Delsarte–Yudin and Cohn–Woo three-point bounds for 44 particles on the sphere S³ with the image-screened repulsion 1/r − 1/√(r² + 0.16)

N = 44 classical particles lie on the unit sphere in ℝ⁴, and r is the chord between two. The energy E sums 1/r − 1/√(r² + 0.16) over all 946 pairs, and E₀ is its minimum.

Bounds are rounded outwards (lower ones down, upper ones up). The percentages that pairs and triples leave or close come from the printed bounds, and shares of the slack are rounded so that they add up.

Write 1/r − 1/√(r² + 0.16) as f(t), with t = x·y = 1 − r²/2. The zonal polynomials of S³ are P₁ = t, P₂ = (4t² − 1)/3, P₃ = 2t³ − t, P₄ = (16t⁴ − 12t² + 1)/5, P₅ = (16t⁵ − 16t³ + 3t)/3, P₆ = (64t⁶ − 80t⁴ + 24t² − 1)/7, … By the addition theorem, each structure factor S_k = 1 + (1/22) Σ_pairs P_k(t) is a sum of squares. For h = Σ c_k P_k,
E = 968 c₀ − 22 h(1) + Σ_pairs (f − h) + 22 Σ_(k≥1) c_k S_k,
so E₀ ≥ 968 c₀ − 22 h(1) if h ≤ f and c₁, c₂, … ≥ 0.

Where should h touch f? The uniform moments are ⟨t^j⟩ = 0, 1/4, 0, 1/8, 0, 5/64, 0, 7/128, … If S₁ to S_m vanished, a particle's 43 partners would have Σ t^j = 44⟨t^j⟩ − 1 = −1, 10, −1, 9/2, −1, 39/16, −1, 45/32, … up to j = m. Rule m, the Gauss or Radau quadrature for these sums, puts w partners at each root t of a polynomial. As f's derivatives are nonnegative, its Hermite interpolant there is an h ≤ f. Each has c_k ≥ 0, and proves E₀ ≥ 22 Σ w f. The last column is the rule's own 1 + Σ w P_(m+1)(t), which no real configuration can make negative. All entries are calculated from the unrounded t and w.
m | polynomial | t (w) | f(t) | lower bound | S_(m+1)
1 | 43t + 1 | −0.023 (43) | 0.02582 | 24.4 | −13
2 | (t + 1)(14t − 3) | −1 (8.41), 3/14 (34.59) | 0.009710, 0.03775 | 30.5 | −14
3 | 13t² + t − 3 | −0.520 (20.82), 0.443 (22.18) | 0.01452, 0.06156 | 36.68 | −6.8
4 | (t + 1)(18t² − 4t − 3) | −1 (2.89), −0.312 (23.08), 0.534 (17.03) | 0.009710, 0.01800, 0.07894 | 39.32 | −6.5
5 | 30t³ + 6t² − 13t − 1 | −0.731 (9.78), −0.075 (20.52), 0.606 (12.7) | 0.01201, 0.02403, 0.09943 | 41.206 | −2.9
6 | (t + 1)(96t³ − 6t² − 36t + 1) | −1 (1.18), −0.596 (12.32), 0.028 (18.38), 0.631 (11.12) | 0.009710, 0.01352, 0.02780, 0.1087 | 41.755 | −1.1
7 | 56t⁴ + 40t³ − 27t² − 15t + 1 | −0.893 (2.94), −0.518 (12.09), 0.061 (17.22), 0.636 (10.75) | 0.01052, 0.01455, 0.02922, 0.1109 | 41.849 | 3.8
At m = 8, the rule has a root outside (−1, 1). Rule 7 has S₉ = 4.5, S₁₀ = −2.3, S₁₁ = −0.38, S₁₂ = 1.6, S₁₃ = 0.61. Imposing S_k ≥ 0 up to k = 24 gives 41.884.

For an explicit h of degree 5, round the nodes to −0.7, −0.7, −0.1, −0.1, 0.6, 0.6 (doubled where h is tangent). Calculated unrounded and shown to 6 decimals, f's divided differences are
order 0: 0.012327, 0.012327, 0.023255, 0.023255, 0.097413, 0.097413
order 1: 0.010632, 0.018214, 0.030631, 0.10594, 0.334396
order 2: 0.012637, 0.020695, 0.107585, 0.326366
order 3: 0.013431, 0.066838, 0.312544
order 4: 0.041083, 0.189004
order 5: 0.113786
h = 0.012327 + 0.010632(t + 0.7) + 0.012637(t + 0.7)² + 0.013431(t + 0.7)²(t + 0.1) + 0.041083(t + 0.7)²(t + 0.1)² + 0.113786(t + 0.7)²(t + 0.1)²(t − 0.6)
= 0.026486 + 0.034297t + 0.02432t² + 0.058682t³ + 0.154869t⁴ + 0.113786t⁵
= 0.051925 + 0.099195 P₁ + 0.105353 P₂ + 0.086234 P₃ + 0.048396 P₄ + 0.021335 P₅.
Here f − h = (t + 0.7)²(t + 0.1)²(t − 0.6)² f⁽⁶⁾(ξ)/720 ≥ 0, h(1) = 0.412438 and E₀ ≥ 41.18.

Could real particles follow rule 7? Call its shells A, B, C, D. The polynomials ℓ_a = Σ ℓ_ak P_k that are 1 on shell a and 0 on the others are 0.0452 − 0.3245 P₁ + 0.2451 P₂ − 0.9127 P₃, 0.3335 − 0.3346 P₁ + 0.5878 P₂ + 1.9947 P₃, 0.3165 − 0.2043 P₁ − 1.8301 P₂ − 1.5744 P₃, 0.3048 + 0.8634 P₁ + 0.9972 P₂ + 0.4923 P₃. Sums of their products would be uniform averages, so a pair in shell c, at t, would carry 44 Σ ℓ_ak ℓ_bk P_k(t)/n_k − ℓ_a(1)δ_bc − ℓ_b(1)δ_ac triangles with the other sides a and b, where n_k = 1, 4, 9, 16 counts harmonics. The table uses the unrounded t and ℓ, and takes each triangle on one of its sides.
ab on c | Gram determinant | count
AA on A | −2.82 | −0.056
AB on A | −1.691 | 0.195
AC on A | −0.503 | −0.435
AD on A | 0.015 | 2.232
BB on A | −0.813 | −0.797
BC on A | −0.014 | 4.728
BD on A | 0.118 | 7.968
CC on A | 0.188 | 12.333
CD on A | −0.275 | 0.593
DD on A | −1.33 | −0.041
BB on B | −0.082 | 1.762
BC on B | 0.493 | 5.347
BD on B | 0.4 | 4.178
CC on B | 0.721 | 6.203
CD on B | 0.284 | 4.522
DD on B | −0.497 | 0.118
CC on C | 0.989 | 5.232
CD on C | 0.593 | 4.528
DD on C | 0.236 | 2.948
DD on D | 0.301 | 4.91
The count is negative for AA on A, AC on A, BB on A and DD on A. The count is positive, although a negative determinant forbids the triangle, for AB on A, BC on A, CD on A, BB on B and DD on B.

For three distinct particles x, y, z let u = x·y, v = x·z, p = y·z − uv and q = (1 − u²)(1 − v²). The zonal polynomials of the azimuths about x become Q₀ = 1, Q₁ = p, Q₂ = (3p² − q)/2, Q₃ = (5p³ − 3pq)/2, Q₄ = (35p⁴ − 30p²q + 3q²)/8, Q₅ = (63p⁵ − 70p³q + 15pq²)/8, … Averaged over triples, M_k[i, j] = 42⟨u^i v^j Q_k⟩ + ⟨u^(i+j) (1 − u²)^k⟩ is positive semidefinite, by the same addition theorem, and the Gram determinant requires q ≥ p². A semidefinite program adds this up to total degree D, and interval arithmetic verifies its bound.
D | moments | nearest shells t (w) with w > 0.06, uncertified | lower bound | seconds
14 | 146 | …, −0.47 (2.5), −0.15 (7.1), 0.12 (12.5), 0.63 (2.9), 0.64 (7.6) | 41.887 | 4.0
16 | 203 | …, −0.13 (7.1), 0.1 (11), 0.26 (1.3), 0.63 (8.6), 0.67 (1.9) | 41.908 | 12

The best of 1000 numerical descents has, numerically, 6 kinds of site (12 + 12 + 6 + 6 + 4 + 4), with t from −1 to 0.708. Its verified energy gives 41.908 ≤ E₀ ≤ 42.030. Random positions average 74.16, so the correlation energy (the amount that the upper bound saves) is 32.13. Pairs alone leave 0.45% of the correlation energy. Triples close 2.1% of that at D = 14 and 16.4% at D = 16, leaving 0.38%.

At D = 16 the gain over pairs (uncertified) falls to 23% without M₁, 50% without M₂, 67% without M₃ and 90% without M₅. It stays above 95% without any one of q ≥ p², M₀ and M₄. These tests don't cover the other constraints. S₁ to S₁₀ are 0, 0.00030, 0, 0.00039, 0, 0.00032, 0.021, 4.8, 1.7, 0.14 in the relaxed optimum (where 0 means under 10⁻⁴) and 0, 0.00066, 0, 0.0034, 0, 0.084, 0, 5.3, 0, 1.3 in the trial. On the trial, the certificate's slack comes from penalized triangles (65%), M₂ (13%), M₃ (9%) and smaller terms (13%). No pair's slack can exceed the gap, so interval bounds on it show that a ground state has every r ≥ 0.39.